CO¹³⁺ at a bond length of 0.15 in a magnetic field of 50: a lower bound from the local energy, built term by term

An electron moves around two fixed nuclei on the z axis: A, of charge 8, at z = −0.075, and B, of charge 6, at z = 0.075. Its distances are a from A, b from B and ρ from the axis. A magnetic field of strength 50 is parallel to z. In the symmetric gauge, and with spin left out, it adds 50²/8 times the squared distance from the axis. E is the lowest level with angular momentum 0 about the z axis. In atomic units, without the constant Coulomb energy between A and B,
  H = −∇²/2 + V, with V = −8/a − 6/b + 625ρ²/2.
A large variational calculation gives E ≈ −65.7561 (computed), and the continuum starts at 25. The task is to prove a lower bound without a basis set.

Use the prolate spheroidal coordinates λ = 20(a + b)/3 and μ = 20(a − b)/3, and let p = λ² − μ², so that λ ≥ 1, −1 ≤ μ ≤ 1 and V = 225(1 − μ²)(λ² − 1)/128 − 560λ/(3p) + 80μ/(3p). The lowest state is unique and has no nodes, so it is a function of λ and μ. With Δ = ∇²,
  |∇λ|² = 1600(λ² − 1)/(9p), |∇μ|² = 1600(1 − μ²)/(9p), ∇λ·∇μ = 0, Δλ = 3200λ/(9p), Δμ = −3200μ/(9p).

The local energy of φ = exp(−S) is
  W = Hφ/φ = V + ΔS/2 − |∇S|²/2.
For any state ψ of this form, integration by parts gives ⟨ψ|H − W|ψ⟩ = ∫|∇ψ − ψ∇φ/φ|²/2 ≥ 0, so E ≥ inf W (Barta's inequality). Here S must be finite inside the region. It may have cusps, but no kink across a surface, which would add a delta function to W. W is concave in the coefficients of S, so optimizing them is a convex problem with one constraint for each configuration, and only a few constraints are active. Adding a multiple of f to S changes W at the rate Δf/2 − ∇S·∇f. It can raise the best bound by at most its coefficient times the sum of these rates, weighted by the active constraints' Lagrange multipliers. Limits are for ε → 0⁺. Where W diverges, the constraint is that its leading coefficient is not negative, and the rates are those of that coefficient. The rates use the printed coefficients. Multipliers and optimized values are only computed. The multipliers add up to 1, apart from those where W diverges, and negligible ones are left out. “Proved” means that W ≥ the bound, with its denominators cleared, was verified rigorously for all configurations by Bernstein subdivision. Proved bounds are rounded down, and the gaps and their percentages come from the bounds and E as printed.

Start with S = αλ + βμ, for which
  W = −800α²(λ² − 1)/(9p) − 800β²(1 − μ²)/(9p) + 225(1 − μ²)(λ² − 1)/128 + 80(20α − 21)λ/(9p) + 80(3 − 20β)μ/(9p).
With β = 0.15 and α = 1.05, E ≥ −98 is proved, which leaves a gap of 32 to the computed E.
At the optimum, the active constraints are:
  (1) λ = 3, μ = 1 (on the axis, 0.15 from B): W = −800α²/9 + 200α/3 − 200β/9 − 200/3, multiplier 1
  (2) λ = 1, μ = ε − 1 (at A): εW → 800α/9 + 800β/9 − 320/3, multiplier 0.8
  (3) λ = 1 + ε, μ = 1 (at B): εW → 800α/9 − 800β/9 − 80, multiplier 0.55
Constraint (1) lies on μ = 1, where
  W = −800α²/9 + 80(3 − 20β)/(9(λ² − 1)) + 80(20α − 21)λ/(9(λ² − 1)).

Each new term comes from a scan of simple ones, with constants sized from the variational wave function. Every candidate in turn is added, with all the coefficients roughly optimized, and one is picked by how much of the gap it closes, with a penalty for a long Δf. The other candidates shown are sampled afterwards, favouring those that gain, but leaving out any that beat it or nearly tie. Pairs of the candidates shown are tried too, though some may be skipped. A pair is kept only if it looks clearly better than those tried that include the term picked and have no tiny coefficient. The search also tries dropping a term that it added earlier, or changing any constant in it. These tries are reported only when they are adopted.

Round 1. About 60 candidates are tried for a term γf, including these:
  f = ln(3 − μ²), Δf = (3200(3μ² − 1)/(3 − μ²) + 6400(μ⁴ − μ²)/(3 − μ²)²)/(9p).
  f = μ/λ, Δf = −3200(μ/λ³ + μ/λ)/(9p).
  f = μ⁴/λ², Δf = 3200(2μ²/λ² − μ⁴/λ⁴ − 3μ⁴/λ²)/(3p).
  f = (1 − μ²)(λ² − 1), Δf = 6400/9.
  f = μ²/λ², Δf = 3200(1/λ² − 3μ²/λ⁴ − 2μ²/λ²)/(9p).
  f = μ², Δf = 3200(1 − 3μ²)/(9p).
  f = (1 − μ²)(λ² − 1)/(20 + λ²), Δf = (6400(λ² − μ²)/(20 + λ²) − 3200(1 − 8λ² − μ² + 7λ⁴ + 8λ²μ² − 7λ⁴μ²)/(20 + λ²)² + 12800(λ² − 2λ⁴ − λ²μ² + λ⁶ + 2λ⁴μ² − λ⁶μ²)/(20 + λ²)³)/(9p).
With all the coefficients optimized again:
  f | rates at (1), (2), (3) | weighted sum | best γ | bound
  ln(3 − μ²) | 22, 89, 89 | 140 | 0.40 | −72
  μ/λ | 13, 180, −180 | 58 | no gain (meaning under about 1% of what is left to gain)
  μ⁴/λ² | 5.6, −530, −530 | −710 | −0.17 | −86
  (1 − μ²)(λ² − 1) | 360, 0, 0 | 360 | 0.020 | −91
  μ²/λ² | 11, −360, −360 | −480 | −0.30 | −96
  μ² | −44, −180, −180 | −290 | −0.15 | −71
  (1 − μ²)(λ² − 1)/(20 + λ²) | 12, 0, 0 | 12 | no gain
Keep μ², so that S = αλ + βμ + γμ².
With γ = −0.15, β = 0.16 and α = 0.85, E ≥ −71.4 is proved, which leaves a gap of 5.6.
At the optimum, the active constraints are:
  (1) λ = 1.51, μ = −0.49 (0.077 from A): multiplier 0.63
  (2) λ = 2.4, μ = 1 (on the axis, 0.11 from B): multiplier 0.37

Round 2. About 60 candidates are tried for a term δf, including these:
  f = μ⁴/λ².
  f = μ/(2 + λ), Δf = (−3200μ/(2 + λ) − 3200λμ/(2 + λ)² + 3200μ(λ² − 1)/(2 + λ)³)/(9p).
  f = λ(1 − μ²)(λ² − 1)/(2 + λ), Δf = (−3200(3λ − 5λ³ − λμ² + 3λ³μ²)/(2 + λ) − 3200(1 − 5λ² − μ² + 4λ⁴ + 5λ²μ² − 4λ⁴μ²)/(2 + λ)² + 3200(λ − 2λ³ − λμ² + λ⁵ + 2λ³μ² − λ⁵μ²)/(2 + λ)³)/(9p).
  f = ln(1.2 − μ²), Δf = (3200(3μ² − 1)/(1.2 − μ²) + 6400(μ⁴ − μ²)/(1.2 − μ²)²)/(9p).
  f = μ³, Δf = 3200(μ − 2μ³)/(3p).
  f = (1 − μ²)(λ² − 1)/(20 + λ²).
With all the coefficients optimized again:
  f | rates at (1), (2) | weighted sum | best δ | bound
  μ⁴/λ² | 40, −0.97 | 25 | 0.017 | −70.9
  μ/(2 + λ) | 6.6, −3.2 | 3.0 | 0.17 | −71.0
  λ(1 − μ²)(λ² − 1)/(2 + λ) | 91, 190 | 130 | 0.041 | −67.9
  ln(1.2 − μ²) | −81, 370 | 86 | 0.0042 | −71.1
  μ³ | −81, −110 | −92 | −0.0084 | −70.5
  (1 − μ²)(λ² − 1)/(20 + λ²) | 3.1, 14 | 7.1 | 0.30 | −70.2
Keep λ(1 − μ²)(λ² − 1)/(2 + λ), so that S = αλ + βμ + γμ² + δλ(1 − μ²)(λ² − 1)/(2 + λ).
With δ = 0.04, γ = −0.136, β = 0.176 and α = 0.82, E ≥ −68 is proved, which leaves a gap of 2.2.
At the optimum, the active constraints are:
  (1) λ = 1.68, μ = −0.52 (0.087 from A): multiplier 0.8
  (2) λ = 3.3, μ = −0.2 (0.23 from A): multiplier 0.13
  (3) λ = 1.36, μ = 1 (on the axis, 0.027 from B): multiplier 0.07

Round 3. About 60 candidates are tried for a term ηf, including these:
  f = λ/(5 + λ), Δf = 16000(1 + 5λ)/(9(5 + λ)³(λ² − μ²)).
  f = μ⁴, Δf = 6400(3μ² − 5μ⁴)/(9p).
  f = λμ³, Δf = 3200λ(3μ − 5μ³)/(9p).
  f = μ²(1 − μ²)(λ² − 1)/λ, Δf = −3200(1/λ − μ²/λ³ − λ − 9μ²/λ + μ⁴/λ³ + 8λμ² + 10μ⁴/λ − 9λμ⁴)/(9p).
  f = μ³.
  f = λ/(0.5 + λ), Δf = 6400(2 + λ)/(9(1 + 2λ)³(λ² − μ²)).
  f = ln(2 − μ), Δf = (3200μ/(2 − μ) − 1600(1 − μ²)/(2 − μ)²)/(9p).
With all the coefficients optimized again:
  f | rates at (1), (2), (3) | weighted sum | best η | bound
  λ/(5 + λ) | −1.4, −9.3, 14 | −1.3 | −0.80 | −66.99
  μ⁴ | 72.1, 3.84, −837 | −0.41 | no gain
  λμ³ | −110, −31, −710 | −140 | −0.0080 | −67.27
  μ²(1 − μ²)(λ² − 1)/λ | −47, 33, 260 | −15 | −0.0058 | −67.88
  μ³ | −64, −9.7, −630 | −97 | −0.012 | −67.30
  λ/(0.5 + λ) | −5.5, −5.2, 6.2 | −4.6 | −0.13 | −67.41
  ln(2 − μ) | −11, −0.76, 210 | 5.8 | 0.20 | −67.57
Keep λ/(5 + λ), so that S = αλ + βμ + γμ² + δλ(1 − μ²)(λ² − 1)/(2 + λ) + ηλ/(5 + λ).
With η = −0.8, δ = 0.028, γ = −0.134, β = 0.174 and α = 0.923, E ≥ −67.06 is proved, which leaves a gap of 1.3.
At the optimum, the active constraints are:
  (1) λ = 2.45, μ = −0.58 (0.14 from A): multiplier 0.651
  (2) λ = 1.19, μ = −0.46 (0.055 from A): multiplier 0.27
  (3) λ = 1.36, μ = 1 (on the axis, 0.027 from B): multiplier 0.07
  (4) λ = 20, μ = 1 (on the axis, 1.4 from B): multiplier 0.009

Round 4. About 55 candidates are tried for a term ζf, including these:
  f = 1/(4 + μ), Δf = (3200μ/(4 + μ)² + 3200(1 − μ²)/(4 + μ)³)/(9p).
  f = (1 − μ²)(λ² − 1)/(5 + λ), Δf = (6400(λ² − μ²)/(5 + λ) + 9600(λ − λ³ − λμ² + λ³μ²)/(5 + λ)² + 3200(1 − 2λ² − μ² + λ⁴ + 2λ²μ² − λ⁴μ²)/(5 + λ)³)/(9p).
  f = (1 − μ²)(λ² − 1)/λ², Δf = 3200(3/λ⁴ − 3μ²/λ⁴ − 1 − 2μ²/λ² + 3μ²)/(9p).
  f = 1/(0.5 + λ + μ), Δf = −12800/(9(1 + 2λ + 2μ)³(λ + μ)).
  f = μ/λ², Δf = −3200μ/(3λ⁴p).
  f = 1/(1.3 + μ), Δf = (3200μ/(1.3 + μ)² + 3200(1 − μ²)/(1.3 + μ)³)/(9p).
  f = λμ³.
With all the coefficients optimized again:
  f | rates at (1), (2), (3), (4) | weighted sum | best ζ | bound
  1/(4 + μ) | −0.29, 0.0028, 8.4, 0.018 | 0.40 | 2.1 | −66.34
  (1 − μ²)(λ² − 1)/(5 + λ) | −25.4, 35.6, 55.9, 14.2 | −2.9 | no gain
  (1 − μ²)(λ² − 1)/λ² | −22.8, 18.3, 192, 0.889 | 3.5 | no gain
  1/(0.5 + λ + μ) | 23, −8.2, 16, 0.35 | 14 | 0.0081 | −66.91
  μ/λ² | −11.2, 48.6, −67.0, 0.0407 | 1.1 | no gain
  1/(1.3 + μ) | 38, 150, 40, 0.084 | 68 | 0.0050 | −66.69
  λμ³ | −52, −180, −720, −180 | −130 | −0.0074 | −66.44
Keep 1/(4 + μ), so that S = αλ + βμ + γμ² + δλ(1 − μ²)(λ² − 1)/(2 + λ) + ηλ/(5 + λ) + ζ/(4 + μ).
With ζ = 2, η = −0.8, δ = 0.029, γ = −0.1636, β = 0.296 and α = 0.9157, E ≥ −66.36 is proved, which leaves a gap of 0.60.
At the optimum, the active constraints are:
  (1) λ = 2.53, μ = −0.6 (0.14 from A): multiplier 0.612
  (2) λ = 1.51, μ = −0.73 (0.059 from A): multiplier 0.19
  (3) λ = 1.13, μ = 0.54 (0.044 from B): multiplier 0.17
  (4) λ = 1, μ = 0.3 (between A and B, 0.053 from B): multiplier 0.02
  (5) λ = 1.3, μ = −1 (on the axis, 0.023 from A): multiplier 0.008
Constraint (4) lies on λ = 1, where
  W = 1600γ/9 + 3200δ/27 + 80(180α + 25η − 189)/(81(1 − μ²)) + 80(3 − 20β)μ/(9(1 − μ²)) − 3200γμ²/(9(1 − μ²)) + 1600ζμ/(9(1 − μ²)(4 + μ)²) + 1600ζ/(9(4 + μ)³) − 800(β + 2γμ − ζ/(4 + μ)²)²/9.

Round 5. About 55 candidates are tried for a term κf, including these:
  f = ln(5 + λ² − μ²), Δf = (6400(λ² − μ² − λ⁴ + μ⁴)/(5 + λ² − μ²)² − 3200(2 − 3λ² − 3μ²)/(5 + λ² − μ²))/(9p).
  f = μ²/(1 + μ²), Δf = (3200(1 − 3μ²)/(1 + μ²) + 3200(7μ⁴ − 5μ²)/(1 + μ²)² + 12800(μ⁴ − μ⁶)/(1 + μ²)³)/(9p).
  f = μ/(5 + λ), Δf = (−3200μ/(5 + λ) − 3200λμ/(5 + λ)² + 3200μ(λ² − 1)/(5 + λ)³)/(9p).
  f = (1 − μ²)(λ² − 1)/(0.5 + λ)², Δf = (6400(λ² − μ²)/(0.5 + λ)² + 19200(λ − λ³ − λμ² + λ³μ²)/(0.5 + λ)³ + 9600(1 − 2λ² − μ² + λ⁴ + 2λ²μ² − λ⁴μ²)/(0.5 + λ)⁴)/(9p).
  f = μ²/(0.3 + μ²), Δf = (3200(1 − 3μ²)/(0.3 + μ²) + 3200(7μ⁴ − 5μ²)/(0.3 + μ²)² + 12800(μ⁴ − μ⁶)/(0.3 + μ²)³)/(9p).
  f = μ²(1 − μ²)(λ² − 1)/λ.
One more from the sample is left out, because its weighted sum of rates is unreliable.
With all the coefficients optimized again:
  f | rates at (1), (2), (3), (4), (5) | weighted sum | best κ | bound
  ln(5 + λ² − μ²) | −35, 30, 61, 43, 190 | −3.0 | −0.012 | −66.32
  μ²/(1 + μ²) | −6.9, −43, −57, 63, −130 | −22 | −0.0018 | −66.32
  μ/(5 + λ) | 0.32, 9.1, −19, −14, 45 | −1.2 | −0.15 | −66.24
  (1 − μ²)(λ² − 1)/(0.5 + λ)² | −18, 4.1, 62, 160, 110 | 4.4 | 0.0030 | −66.33
  μ²/(0.3 + μ²) | −23, −68, −200, −61, −91 | −63 | no gain
  μ²(1 − μ²)(λ² − 1)/λ | −74, −78, 18, 32, 270 | −54 | −0.0036 | −66.22
Keep μ²(1 − μ²)(λ² − 1)/λ, so that S = αλ + βμ + γμ² + δλ(1 − μ²)(λ² − 1)/(2 + λ) + ηλ/(5 + λ) + ζ/(4 + μ) + κμ²(1 − μ²)(λ² − 1)/λ.
With κ = −0.0036, ζ = 1.8, η = −0.8, δ = 0.0276, γ = −0.1604, β = 0.2856 and α = 0.9187, E ≥ −66.23 is proved, which leaves a gap of 0.47.

In all, S = 0.9187λ + 0.2856μ − 0.1604μ² + 0.0276λ(1 − μ²)(λ² − 1)/(2 + λ) − 0.8λ/(5 + λ) + 1.8/(4 + μ) − 0.0036μ²(1 − μ²)(λ² − 1)/λ
gives E ≥ −66.23. The gap is 1.5% of the first one, and 0.52% of the binding energy. Optimized, all the terms give −66.22, and leaving out one that was added earlier would give:
  without μ²: −70.7
  without λ(1 − μ²)(λ² − 1)/(2 + λ): −70.0
  without λ/(5 + λ): −67.14
  without 1/(4 + μ): −66.95